The best order of 8 unequal ions on a ring

8 classical particles move on a circle of radius 1: 5 of kind A (charge q = 1), 1 of kind B (charge q = 2), 1 of kind C (charge q = 3) and 1 of kind D (charge q = 9). A pair at chord distance r adds qq′/r. Find the order in the ground state, and enclose its energy E₀.

Bounds, including the cost of other orders, are rounded outwards (lower ones down, upper ones up), and the closest rival's energy down and its slack up. Percentages come from the printed bounds.

Clusters first. Each pair is best off diametrically opposite, which gives AA 10 × 0.5, AB 5 × 1, AC 5 × 1.5, AD 5 × 4.5, BC 1 × 3, BD 1 × 9, CD 1 × 13.5. So E₀ ≥ 65.5. The sum of a triple's three such pair energies has the minimum (certified as below) AAA 1.732 (×10), AAB 2.859 (×10), AAC 3.954 (×10), AAD 10.305 (×10), ABC 6.228 (×5), ABD 15.824 (×5), ACD 21.231 (×5), BCD 28.524 (×1). Each pair lies in 6 triples, and dividing the total by 6 gives E₀ ≥ 72.23. The 70 clusters of 4, divided by 15, give 77.66. The 56 clusters of 5, divided by 20, give 82.37.

In a fixed cyclic order a pair's angle θ stays between 0 and 2π, and with r = 2 sin(θ/2) its energy has a second derivative of at least (1/8)qq′. Under shifts δ with Σqδ = 0, the pairs' Taylor terms ½ × (1/8)qq′(δ − δ′)² add up to (19/16)Σqδ², as Σq = 19. So trial angles with net torques G (per radian) bound their whole order by E ≥ E_trial − Σ (4/19)G²/q. Take AABACAAD at 0, 29.7, 65.9, 102.1, 144.5, 187.7, 218.1, 289.3 degrees. For each later particle, a row gives the distance, the pair energy and the torque on that particle, each calculated from the angles.
A₁ | 0.513, 1.95092, 3.679 | 1.088, 1.83855, 1.4183 | 1.555, 0.642926, 0.2599 | 1.905, 1.574975, 0.2521 | 1.995, 0.501131, −0.0169 | 1.89, 0.528969, −0.0913 | 1.157, 7.777802, −5.4823
A₂ | 0.621, 3.218783, 4.9239 | 1.181, 0.846589, 0.5784 | 1.685, 1.780516, 0.5693 | 1.963, 0.509358, 0.0495 | 1.995, 0.501346, −0.0184 | 1.537, 5.857213, −2.44
B₃ | 0.621, 3.218783, 4.9239 | 1.267, 4.736487, 2.8934 | 1.748, 1.144463, 0.3185 | 1.941, 1.030167, 0.1275 | 1.858, 9.686454, −1.9274
A₄ | 0.723, 4.147948, 5.347 | 1.359, 0.735899, 0.3973 | 1.696, 0.589589, 0.1842 | 1.996, 4.508897, −0.1418
C₅ | 0.736, 4.074708, 5.1458 | 1.198, 2.504075, 1.6736 | 1.906, 14.162959, 2.2464
A₆ | 0.524, 1.90702, 3.5095 | 1.55, 5.806868, 2.368
A₇ | 1.164, 7.730325, 5.3988
particle | G | slack
A₁ | −0.0188 | 7.4×10⁻⁵
A₂ | 0.0163 | 5.6×10⁻⁵
B₃ | 0.0063 | 4.2×10⁻⁶
A₄ | −0.0245 | 0.00013
C₅ | −0.004 | 1.1×10⁻⁶
A₆ | 0.0167 | 5.9×10⁻⁵
A₇ | −0.0137 | 4.0×10⁻⁵
D₈ | 0.0217 | 1.1×10⁻⁵
The rows' pair energies sum to 14.815273 + 12.713805 + 19.816354 + 9.982333 + 20.741742 + 7.713888 + 7.730325. The minimum for AABACAAD is therefore in [93.51334, 93.51372].

trial for AABACAAD | lower | upper | gap/E₀
equal spacing | 36 | 99 | 67%
equilibrium rounded to 5° | 93.13 | 93.56 | 0.46%
equilibrium rounded to 1° | 93.491 | 93.517 | 0.028%
equilibrium rounded to 0.1° | 93.51334 | 93.51372 | 0.00041%
Measured from the final upper bound, the cluster bounds leave 30%, 23%, 17% and 12%.

The closest rival, AAACABAD, taken at 0, 29.4, 57.7, 99.8, 142.3, 179, 217.7, 289.5, has the torques −0.01, 0.004, 0.01, −0.022, 0.011, 0.004, −0.011, 0.014, so it can't go below its energy less its slack, 93.5368 − 0.0002 = 93.5366. Certifying all 21 orders (up to rotation and reflection) at their equilibria, in interval arithmetic, took 0.03 s. The table has the lowest 14 and the highest two.
rank | order | spacings, each to the nearest degree | E, at least
1 | AABACAAD | 30, 36, 36, 42, 43, 30, 71, 71 | 93.51369
2 | AAACABAD | 29, 28, 42, 43, 37, 39, 72, 70 | 93.5368
3 | AAACBAAD | 29, 28, 42, 52, 37, 30, 71, 70 | 93.5453
4 | AABADAAC | 28, 36, 38, 72, 71, 30, 43, 42 | 93.5703
5 | AAABCAAD | 29, 28, 36, 52, 43, 30, 71, 70 | 93.5746
6 | AAAACBAD | 29, 27, 28, 42, 53, 39, 72, 70 | 93.640
7 | AAABACAD | 29, 28, 35, 36, 43, 46, 73, 70 | 93.649
8 | AABAACAD | 30, 36, 35, 28, 42, 46, 73, 71 | 93.653
9 | AAACAABD | 29, 28, 42, 42, 28, 37, 83, 70 | 93.720
10 | AAABADAC | 27, 27, 35, 38, 71, 73, 46, 42 | 93.730
11 | AAAABCAD | 29, 27, 27, 35, 52, 46, 73, 70 | 93.741
12 | AAAACABD | 29, 27, 27, 42, 43, 38, 84, 70 | 93.758
13 | AAABDAAC | 27, 27, 36, 83, 71, 30, 43, 42 | 93.773
14 | AAAAACBD | 29, 27, 27, 27, 42, 54, 85, 70 | 93.933
20 | AAAAABCD | 29, 27, 26, 27, 35, 53, 94, 70 | 94.156
21 | AAAAABDC | 27, 26, 26, 27, 36, 83, 93, 42 | 94.340
The first equilibrium's energy is at most 93.51370. So 93.51369 ≤ E₀ ≤ 93.51370, and the ground state is AABACAAD. Any inequivalent order costs at least 0.023 more, about 0.025% of E₀.